A ring of 16 squares around 1/2 of a flux quantum

· A · · · ·
· B C D · ·
E F ○ G H ·
I J ○ ○ K L
· M N O P ·

A flux f = 1/2 threads the hole ○, and the lettered unit squares are field-free, with Neumann walls. Bound the lowest eigenvalue λ₁ of the continuum magnetic Laplacian.

Bounds, including those on the difference between two levels, are rounded outwards (lower ones down, upper ones up). Gaps and that difference come from the printed bounds.

For an upper bound, let ψ have constant modulus, and let its phase change only across the strips from the hole to the outside: C, N and O of length 1; DG, EF, GH, IJ and KL of length 2. They cross at right angles in G, and add like resistors, to Σ1/length = 11/2, so λ₁ ≤ π²/(16×11/2) ≤ 0.113.

From below, split ψ into its means on the squares and a remainder, which costs at least π². That gives 1/λ₁ ≤ 1/a + 1/π², where a is the lowest level of the squares' graph Laplacian, with the phase π on MN. Less 0.0449, that matrix has these Gaussian pivots:

square | neighbours | diagonal | pivot
A | B | 0.9551 | 0.955
B | A C F | 2.9551 | 1.908
C | B D | 1.9551 | 1.431
D | C G | 1.9551 | 1.256
E | F I | 1.9551 | 1.955
F | B E J | 2.9551 | 1.621
G | D H | 1.9551 | 1.107
H | G K | 1.9551 | 1.051
I | E J | 1.9551 | 1.268
J | F I M | 2.9551 | 0.861
K | H L P | 2.9551 | 1.933
L | K | 0.9551 | 0.438
M | J N | 1.9551 | 0.707
N | M O | 1.9551 | 0.540
O | N P | 1.9551 | 0.102
P | K O | 1.9551 | 0.0075

All 16 are positive, so a > 0.0449 and λ₁ ≥ 0.0446. On Crouzeix–Raviart triangles of diameter h:

h | edges | Liu's bound | linear Ritz | gap/Ritz | time
1 | 111 | 0.0525 | 0.0690 | 24% | 20 ms
1/2 | 414 | 0.0565 | 0.0633 | 11% | 40 ms
1/4 | 1596 | 0.0583 | 0.0611 | 4.6% | 70 ms
1/8 | 6264 | 0.0591 | 0.0602 | 1.8% | 0.3 s

Given Liu's bound on a higher level, Lehmann–Goerisch with quartic elements encloses two.

f | graph bound | given | λ₁ | λ₂ | strips' bound
1/12 | 0.00144 | λ₃ ≥ 0.34 | 0.001916 to 0.001917 | 0.2037 to 0.2038 | π²/3168 ≤ 0.00312
1/6 | 0.00580 | λ₃ ≥ 0.372 | 0.007648 to 0.007650 | 0.1777 to 0.1778 | π²/792 ≤ 0.0125
1/4 | 0.0129 | λ₃ ≥ 0.412 | 0.01713 to 0.01714 | 0.1484 to 0.1485 | π²/352 ≤ 0.0281
1/3 | 0.0228 | λ₃ ≥ 0.452 | 0.03021 to 0.03022 | 0.1199 to 0.1200 | π²/198 ≤ 0.0499
5/12 | 0.0349 | λ₃ ≥ 0.49 | 0.04637 to 0.04639 | 0.09414 to 0.09415 | 25π²/3168 ≤ 0.0779
1/2 | 0.0446 | λ₃ ≥ 0.508 | 0.05964 to 0.05966 | 0.07762 to 0.07763 | π²/88 ≤ 0.113

At f = 1/2 they avoid crossing by 0.0179 to 0.0180, and the lower quartic state has these probabilities, in percent and uncertified:

   · 12.2    ·    ·    ·    ·
   · 11.3  9.1  6.6    ·    ·
11.3 10.9    ○  4.4  2.5    ·
10.5  9.2    ○    ○  0.7  0.8
   ·  6.5  3.3  0.7 <0.1    ·